Rydberg blockade on a 6×5 array, at detuning Δ = 1.5

30 atoms sit on a square grid of spacing 1:
  1  2  3  4  5
  6  7  8  9 10
 11 12 13 14 15
 16 17 18 19 20
 21 22 23 24 25
 26 27 28 29 30
A radius of 1.2 blockades 49 pairs. No such pair may be doubly excited. In units of half the Rabi frequency, H = −Σ σˣᵢ − Δk on the allowed configurations, where k counts excited atoms and Δ = 1.5. Bound the lowest energy E₀.

Bounds, including those on Hψ/ψ, ⟨k⟩ and the cliques' levels, are rounded outwards (lower ones down, upper ones up) unless marked ≈. Widths come from the printed bounds.

Keeping the blockade only inside the cliques {1,6}, {2,3}, {4,5}, {7,12}, {8,13}, {9,10}, {11,16}, {14,15}, {17,22}, {18,23}, {19,20}, {21,26}, {24,29}, {25,30}, {27,28} enlarges the space, which can only lower the energy. Each clique is then a superatom whose drive grows as √size, with lowest level −(1.5 + √(2.25 + 4×2))/2 > −2.351, so E₀ ≥ −15×2.351 = −35.265.

Off-diagonal elements are ≤ 0, so E₀ ≥ min Hψ/ψ for any ψ > 0 (Barta). The N(k) configurations with k excitations leave at most F(k) atoms free to be excited. Take ψ = 1.17ᵏ. Then Hψ/ψ (last column) is lowest for an excited set that leaves the most free:
k | N | F | −k/1.17 − 1.5k − 1.17F ≥
0 | 1 | 30 | −35.1
1 | 30 | 27 | −33.95
2 | 386 | 24 | −32.79
3 | 2806 | 22 | −32.81
4 | 12,792 | 20 | −32.82
5 | 38,438 | 18 | −32.84
6 | 78,052 | 16 | −32.85
7 | 108,354 | 14 | −32.87
8 | 103,274 | 12 | −32.88
9 | 67,664 | 10 | −32.9
10 | 30,550 | 8 | −32.91
11 | 9574 | 6 | −32.93
12 | 2104 | 4 | −32.94
13 | 324 | 3 | −34.13
14 | 34 | 1 | −34.14
15 | 2 | 0 | −35.33
So this ψ gives E₀ ≥ −35.33. From above, ψ = 2.8ᵏ weights the rows by N×7.84ᵏ, mostly k = 9 (1.5%), k = 10 (5.2%), k = 11 (12.7%), k = 12 (21.9%), k = 13 (26.5%), k = 14 (21.8%) and k = 15 (10.1%). The unrounded weights give ⟨k⟩ ≥ 12.713, so E₀ ≤ −(1.5 + 2/2.8)⟨k⟩ ≤ −28.15.

Now let ψ be any function of k. Barta gives E₀ ≥ −33.05 if every ratio r(k) = ψ(k+1)/ψ(k) has F(k)r(k) ≤ 33.05 − 1.5k − k/r(k−1). Rounding each down:
  r(0) = 33.05/30 → 1.101
  r(1) = (33.05 − 1.5 − 1/1.101)/27 → 1.134
  r(2) = (33.05 − 3 − 2/1.134)/24 → 1.178
  r(3) = (33.05 − 4.5 − 3/1.178)/22 → 1.181
  then 1.183, 1.184, 1.186, 1.189, 1.193, 1.2, 1.214, 1.248, 1.358, 1.325, 1.483
and finally 33.05 − 22.5 − 15/1.483 ≈ 0.44 ≥ 0. This is a tridiagonal eigenproblem with squared off-diagonals (k+1)F(k) = 30, 54, 72, 88, 100, 108, 112, 112, 108, 100, 88, 72, 52, 42, 15. Rayleigh's upper bound replaces F(k) by its mean (k+1)N(k+1)/N(k), giving 30, 51.5, 65.4, 72.9, 75.1, 73.1, 68.0, 61.0, 53.1, 45.1, 37.9, 31.6, 26.0, 20.6, 13.2.

Barta's and Rayleigh's bounds, each optimized separately, with parameters counted after symmetry and widths relative to the 7.5518 that driving provably gains below −22.5:
  ψ(k), from the two tridiagonal eigenvalues (15 parameters): [−33.0445, −28.1811], 64%
  a factor per excited atom (9 parameters, 2 s): [−35.2618, −28.4487], 90%
  × a function of k (23 parameters, 11 s): [−32.8518, −28.4599], 58%
  × a factor per free atom (32 parameters, 16 s): [−30.4998, −29.7170], 10%
  × pair factors at distance 2 in the blockade graph (53 parameters, 18 s): [−30.3213, −29.7851], 7.1%
  eigenvector (all 454,385 configurations, 5 s): [−30.0519, −30.0518]

With 53 parameters, the ψ found by minimizing ⟨H⟩ has min Hψ/ψ ≈ −74.99, while Barta's best ψ has ⟨H⟩ ≈ −28.66.

Eigenvectors also give E₀ ≥ −27.1473 at Δ = 1.25 and −33.0895 at 1.75. By concavity in Δ, the ground state's ⟨k⟩ lies between 4(30.0518 − 27.1473) = 11.618 and 4(33.0895 − 30.0518) = 12.1508.